Choosing moments to bound the energy of a 12-site piece of the triangular lattice in the attractive Hubbard model

The sites, with one orbital each, lie on a triangular grid:

         1
   2   3   4       5
 6   7   8   9  10  11
              12

The 19 nearest-neighbour bonds are 2–3–4, 6–7–8–9–10–11, 1–3, 1–4, 2–6, 2–7, 3–7, 3–8, 4–8, 4–9, 5–10, 5–11, 9–12 and 10–12. The Hamiltonian is H = −t Σ hᵢⱼ + U Σ nᵢ↑nᵢ↓, where hᵢⱼ = Σσ (c†ᵢσ cⱼσ + h.c.) hops along a bond. Here t = 1 and U = −4, so energies are in units of t.

E₀ is the lowest energy of this finite lattice model with 10 electrons. Which of nine families of constraints raise a lower bound on it most cheaply?

Bounds are rounded outwards (lower ones down, upper ones up). Unless stated otherwise, gaps and percentages come from the printed numbers.

The one-electron levels are −3.633, −2.580, −1.752, −0.983, −0.228, 0.404, 0.864, 1, 1.403, 1.671, 1.776 and 2.058, so 10 free electrons close a shell below a gap of 0.632, at a total of −18.35. With the interaction, the best determinant found gives E₀ ≤ −27.838, and a Lanczos vector of spin 0 over 627,264 determinants gives E₀ ≤ −29.734. Their difference, 1.896, serves as the correlation energy.

A ground state makes the matrix ⟨A†B⟩ positive semidefinite for A, B in any list of operators, and has ⟨A†(Σnᵢ − 10)⟩ = 0, so the least ⟨H⟩ under these conditions is a lower bound. The first list has 1, cᵢσ, nᵢ, nᵢ↑nᵢ↓, cᵢ↑cᵢ↓, the spins Sᵢ and their adjoints. Averaging over spin rotations and the symmetry (5↔11) leaves 413 unknown moments, and the bound is −38.351, which up to rounding is the free value plus U for five pairs. No state has the optimal moments found. They make site 10 empty, single and double with probabilities p₀ = 0.608, p₁ = 0.000 and p₂ = 0.392, for which Cauchy–Schwarz limits √(⟨h₅,₁₀⟩² + ⟨h₉,₁₀⟩² + ⟨h₁₀,₁₁⟩² + ⟨h₁₀,₁₂⟩²) to √(8p₁)(√p₀ + √p₂) = 0.00, yet they have √(0.960² + 0.802² + 0.960² + 1.092²) = 1.92.

At site 2 the equations of motion are
  [c₂↑, H] = −c₃↑ − c₆↑ − c₇↑ − 4n₂↓c₂↑,
  [n₂↓c₂↑, H] = −4n₂↓c₂↑ − (n₂↓c₃↑ − S⁻₂c₃↓ + c†₃↓c₂↑c₂↓) − (n₂↓c₆↑ − S⁻₂c₆↓ + c†₆↓c₂↑c₂↓) − (n₂↓c₇↑ − S⁻₂c₇↓ + c†₇↓c₂↑c₂↓).
They suggest some of these nine candidates, each taken together with adjoints, spin-rotated images and i ↔ j:
- Hubbard operators: nᵢ↓cᵢ↑ on the 12 sites
- bond hops: c†ᵢσ cⱼσ′ on the 19 bonds
- charge-dressed electrons: nᵢcⱼ↑ on the 19 bonds
- pair-dressed holes: c†ⱼ↓cᵢ↑cᵢ↓ on the 19 bonds
- assisted hops: Σσ (nᵢ,−σ − ½)c†ᵢσ cⱼσ on the 19 bonds
- distant charge dressings: nᵢcₖ↑ on the 19 pairs i, k two bonds apart
- two-site density matrices: ρ ⪰ 0 on the 19 bonds
- three-site density matrices: ρ ⪰ 0 on the 32 connected triples
- stationarity conditions: ⟨[H, A†B]⟩ = 0, true of any eigenstate, for A and B of the form cᵢ↑ or nᵢ↓cᵢ↑

Each round tries every candidate left. The table gives the share of the remaining gap that it closes, and in brackets the moments that it adds. Of those that close at least 2% and a third of the round's largest share, the best per added moment is kept. A row ends when its family is kept, and too large means over 3500 moments. Nothing tried in round 5 reaches 2%, so we stop there. Figures for sets whose bounds aren't printed use unrounded values.

candidate | round 1 | round 2 | round 3 | round 4 | round 5
Hubbard operators | 87% (167) | 77% (114)
bond hops | 82% (1010) | 69% (975) | 12% (975) | 8% (863) | too large
charge-dressed electrons | 0% (885) | 14% (832) | 37% (1105)
pair-dressed holes | 0% (848) | 24% (813) | 15% (1131) | too large | too large
assisted hops | 61% (1916) | 31% (1863) | 2% (1846) | 1% (1713) | too large
distant charge dressings | 0% (862) | 4% (862) | 10% (1109) | 26% (1580)
two-site density matrices | 47% (53)
three-site density matrices | 73% (2118) | 49% (2065) | 22% (2014) | 17% (1673) | too large
stationarity conditions | 0% (221) | 3% (204) | 1% (162) | 1% (162) | 1% (162)

round | added | moments | largest block | seconds for the kept set | E₀ ≥ | gap/correlation energy
1 | two-site density matrices | 466 | 22 | 0.3 | −34.272 | 239%
2 | Hubbard operators | 580 | 22 | 0.3 | −30.791 | 56%
3 | charge-dressed electrons | 1685 | 57 | 2.3 | −30.404 | 35%
4 | distant charge dressings | 3265 | 91 | 12 | −30.228 | 26%

The pair-dressed holes work together with the two-site density matrices: they raise the bound by under 0.001 in round 1, but by 1.109 in round 2. Once the Hubbard operators are in, the gain from bond hops falls from 3.153 to 0.130. Leaving one family out of the final set multiplies its gap by 1.00 (two-site density matrices), 7.8 (Hubbard operators), 1.92 (charge-dressed electrons) and 1.36 (distant charge dressings).

Here are some uncertified moments of the optima found, beside the symmetry-averaged trial state's.

moment | round 1 | round 2 | round 4 | trial state
⟨n₁⟩ | 1.059 | 1.081 | 1.193 | 1.412
⟨n₂⟩ | 0.813 | 0.738 | 0.735 | 0.766
⟨n₃⟩ | 0.753 | 0.706 | 0.688 | 0.549
⟨n₄⟩ | 0.747 | 0.743 | 0.689 | 0.594
⟨n₅⟩ | 0.828 | 0.824 | 0.824 | 0.831
⟨n₁↑n₁↓⟩ | 0.472 | 0.467 | 0.510 | 0.607
⟨n₂↑n₂↓⟩ | 0.344 | 0.260 | 0.254 | 0.255
⟨n₃↑n₃↓⟩ | 0.317 | 0.231 | 0.214 | 0.139
⟨n₄↑n₄↓⟩ | 0.307 | 0.256 | 0.221 | 0.166
⟨n₅↑n₅↓⟩ | 0.320 | 0.314 | 0.309 | 0.305
⟨h₁₃⟩ | 0.962 | 0.872 | 0.869 | 0.890
⟨h₁₄⟩ | 0.997 | 0.921 | 0.911 | 0.896
⟨h₂₃⟩ | 1.014 | 0.643 | 0.623 | 0.548
⟨h₂₆⟩ | 0.974 | 1.001 | 1.014 | 1.077
⟨h₂₇⟩ | 0.783 | 0.939 | 0.924 | 1.016

The mean occupations per one-electron orbital, each rounded on its own, are:

level | round 1 | round 2 | round 4 | trial state
−3.633 | 1.984 | 1.956 | 1.933 | 1.906
−2.580 | 1.986 | 1.918 | 1.884 | 1.855
−1.752 | 1.950 | 1.827 | 1.799 | 1.787
−0.983 | 1.898 | 1.661 | 1.694 | 1.733
−0.228 | 1.779 | 1.201 | 1.335 | 1.651
0.404 | 0.102 | 0.506 | 0.482 | 0.212
0.864 | 0.040 | 0.272 | 0.242 | 0.205
1.000 | 0.190 | 0.219 | 0.209 | 0.183
1.403 | 0.008 | 0.179 | 0.149 | 0.158
1.671 | 0.029 | 0.131 | 0.109 | 0.122
1.776 | 0.015 | 0.087 | 0.089 | 0.102
2.058 | 0.019 | 0.042 | 0.074 | 0.086

With the multipliers checked in interval arithmetic, the families kept give −30.228 ≤ E₀ ≤ −29.734. For other values of U, here is the bracket with the first list and Hubbard operators, and the share of it that one more family closes. Families that would need 1800 moments or more in the original model are left out.

U | −8 | −2 | 1 | 2 | 4 | 8 | 16
E₀ ≤ | −45.703 | −23.357 | −16.357 | −14.685 | −12.220 | −9.774 | −7.962
E₀ ≥ | −47.189 | −23.821 | −16.554 | −15.288 | −13.520 | −11.505 | −9.782
bond hops | 1% | 4% | 10% | 12% | 10% | 11% | 10%
charge-dressed electrons | 40% | 39% | 33% | 22% | 15% | 13% | 15%
pair-dressed holes | 14% | 17% | 15% | 9% | 5% | 5% | 6%
distant charge dressings | 5% | 16% | 18% | 11% | 8% | 9% | 11%
two-site density matrices | 2% | 1% | 1% | 1% | 2% | 7% | 14%
stationarity conditions | 1% | 0.4% | 1% | 1% | 1% | 2% | 3%